Spin-1 Ising chain, with J₁, J₂, K₁, K₂, L and D

An infinite chain has spins S = 0 or ±1. The energy is the sum over i of w = J₁Sᵢ₋₁Sᵢ + J₂Sᵢ₋₂Sᵢ + K₁Sᵢ₋₁²Sᵢ² + K₂Sᵢ₋₂²Sᵢ² + LSᵢ₋₂Sᵢ₋₁²Sᵢ + DSᵢ². Bound the least energy per site, E₀, over all sequences, for (J₁, J₂, K₁, K₂, L, D) = (−1, 1, 2, 1, 1, −2), (9, 2, 6, 7, 3, −3) and (1, 3, 2, 2, 1, −1).

A sequence is a walk v → v′ on 9 states, the last two symbols, and w(x) is the cost of appending x. For any function u, u(v′) − u(v) telescopes, so E₀ ≥ min [w + u(v′) − u(v)] over all steps. Any cycle's mean cost is an upper bound, and the best u reaches the minimum mean cycle.

For (−1, 1, 2, 1, 1, −2), no step is cheaper than appending − to +0, so E₀ ≥ −1 + 1 − 2 = −2. Howard's policy iteration chooses one step p from each state, at first the cheapest. It keeps the best cycle, reroutes the states that miss it, and solves u(v) = w − (cycle mean) + u(v′) along p. The next round takes the steps of least w + u(v′). The table gives each round's p, after rerouting, and its u.

v | w(+) | w(0) | w(−) | p₁ | u₁
++ | 2 | 0 | 0 | 0 | 0
+0 | 0 | 0 | −2 | − | −1
+− | 4 | 0 | −2 | − | −1
0+ | −1 | 0 | 1 | + | 0
00 | −2 | 0 | −2 | + | −1
0− | 1 | 0 | −1 | − | 0
−+ | −2 | 0 | 4 | + | −1
−0 | −2 | 0 | 0 | + | −1
−− | 0 | 0 | 2 | + | 0

Round 1: repeating (0−−++) gives E₀ ≤ −1. Take u = u₁. Then no excess Δ = w + u(v′) − u(v) + 1 is negative:

v | u | Δ(+) | Δ(0) | Δ(−)
++ | 0 | 3 | 0 | 0
+0 | −1 | 2 | 1 | 0
+− | −1 | 5 | 1 | 0
0+ | 0 | 0 | 0 | 1
00 | −1 | 0 | 1 | 0
0− | 0 | 1 | 0 | 0
−+ | −1 | 0 | 1 | 5
−0 | −1 | 0 | 1 | 2
−− | 0 | 0 | 0 | 3

Δ vanishes along −− → −+ → ++ → +− → −−, which repeats (++−−), so E₀ = K₁ + K₂ + D − J₂ − L = −1. Other cycles, such as (+0−0), (++0−0), (++0−−) and (++−−0), have no excess either. In all, 12 steps on 8 states lie on such cycles. The largest eigenvalue of their adjacency matrix is the root 1.4902 of x⁴ − 2x² − x + 1, whose logarithm, 0.399, is the residual entropy per site. Now vary J₂ alone. As E₀ is concave, certificates at the crossings and limits (not shown) prove the whole table.

a ground state | E₀ | range
(+) | 1 + J₂ | J₂ ≤ −3
(+0) | (J₂ − 1)/2 | −3 ≤ J₂ ≤ −1
(++0) | (J₂ − 2)/3 | −1 ≤ J₂ ≤ −1/4
(++00) | −3/4 | −1/4 ≤ J₂ ≤ 1/4
(++0−−0) | (−2 − J₂)/3 | 1/4 ≤ J₂ ≤ 1
(++−−) | −J₂ | J₂ ≥ 1

For (9, 2, 6, 7, 3, −3), no step is cheaper than appending − to 0+, so E₀ ≥ −9 + 6 − 3 = −6.

v | w(+) | w(0) | w(−) | p₁ | u₁
++ | 24 | 0 | −4 | − | −7/4
+0 | 6 | 0 | 2 | 0 | −9/4
+− | 6 | 0 | 14 | 0 | 0
0+ | 12 | 0 | −6 | − | −15/4
00 | −3 | 0 | −3 | + | −9/2
0− | −6 | 0 | 12 | + | −15/4
−+ | 14 | 0 | 6 | 0 | 0
−0 | 2 | 0 | 6 | 0 | −9/4
−− | −4 | 0 | 24 | + | −7/4

Round 1: repeating (00+−) gives E₀ ≤ −9/4. Take u = u₁. Then no excess Δ = w + u(v′) − u(v) + 9/4 is negative:

v | u | Δ(+) | Δ(0) | Δ(−)
++ | −7/4 | 105/4 | 7/4 | 0
+0 | −9/4 | 27/4 | 0 | 11/4
+− | 0 | 33/4 | 0 | 29/2
0+ | −15/4 | 65/4 | 15/4 | 0
00 | −9/2 | 0 | 9/4 | 0
0− | −15/4 | 0 | 15/4 | 65/4
−+ | 0 | 29/2 | 0 | 33/4
−0 | −9/4 | 11/4 | 0 | 27/4
−− | −7/4 | 0 | 7/4 | 105/4

Δ vanishes along 0− → −+ → +0 → 00 → 0−, which repeats (+00−), so E₀ = (K₁ + 2D − J₁)/4 = −9/4. Other cycles, such as (+−00), have no excess either. In all, 8 steps on 7 states lie on such cycles. The largest eigenvalue of their adjacency matrix is the root 1.1892 of x⁴ − 2, whose logarithm, 0.173, is the residual entropy per site. Now vary J₂ alone.

a ground state | E₀ | range
(+−) | 4 + J₂ | J₂ ≤ −7
(+0+−0−) | (J₂ − 2)/3 | −7 ≤ J₂ ≤ −19/4
(+00−) | −9/4 | −19/4 ≤ J₂ ≤ 19/4
(+0−) | (−2 − J₂)/3 | 19/4 ≤ J₂ ≤ 23/2
(++−−) | 7 − J₂ | J₂ ≥ 23/2

For (1, 3, 2, 2, 1, −1), no step is cheaper than appending − to ++, so E₀ ≥ −1 − 3 + 2 + 2 − 1 − 1 = −2.

v | w(+) | w(0) | w(−) | p₁ | u₁ | p₂ | u₂
++ | 8 | 0 | −2 | − | 0 | − | 0
+0 | 4 | 0 | −2 | − | 4/7 | − | 1
+− | 6 | 0 | 0 | 0 | 8/7 | − | 1
0+ | 2 | 0 | 0 | 0 | 10/7 | − | 2
00 | −1 | 0 | −1 | + | 9/7 | + | 2
0− | 0 | 0 | 2 | + | 12/7 | 0 | 2
−+ | 0 | 0 | 6 | + | 6/7 | + | 1
−0 | −2 | 0 | 4 | + | 2/7 | + | 1
−− | −2 | 0 | 8 | + | −2/7 | + | 0

Gaps are relative to the full range of the energy per site, from the minimum to the maximum mean cycle, 9.
Round 1: repeating (−0+0−++) gives E₀ ≤ −6/7. A worst step, +− → −−, gives E₀ ≥ −2/7 − 8/7 = −10/7, a gap of 6.3%.
Round 2: repeating (−−++) gives E₀ ≤ −1. Take u = u₂. Then no excess Δ = w + u(v′) − u(v) + 1 is negative:

v | u | Δ(+) | Δ(0) | Δ(−)
++ | 0 | 9 | 2 | 0
+0 | 1 | 6 | 2 | 0
+− | 1 | 7 | 1 | 0
0+ | 2 | 1 | 0 | 0
00 | 2 | 0 | 1 | 0
0− | 2 | 0 | 0 | 1
−+ | 1 | 0 | 1 | 7
−0 | 1 | 0 | 2 | 6
−− | 0 | 0 | 2 | 9

Δ vanishes along −− → −+ → ++ → +− → −−, which repeats (++−−), so E₀ = K₁ + K₂ + D − J₂ − L = −1. The only other such cycle, (+0−0), shares no state with it, so there is no residual entropy. Now vary J₂ alone.

a ground state | E₀ | range
(+−) | 3 + J₂ | J₂ ≤ −5
(+0) | (1 + J₂)/2 | −5 ≤ J₂ ≤ −5/3
(+00) | −1/3 | −5/3 ≤ J₂ ≤ 5/3
(+0−0) | (1 − J₂)/2 | 5/3 ≤ J₂ ≤ 3
(++−−) | 2 − J₂ | J₂ ≥ 3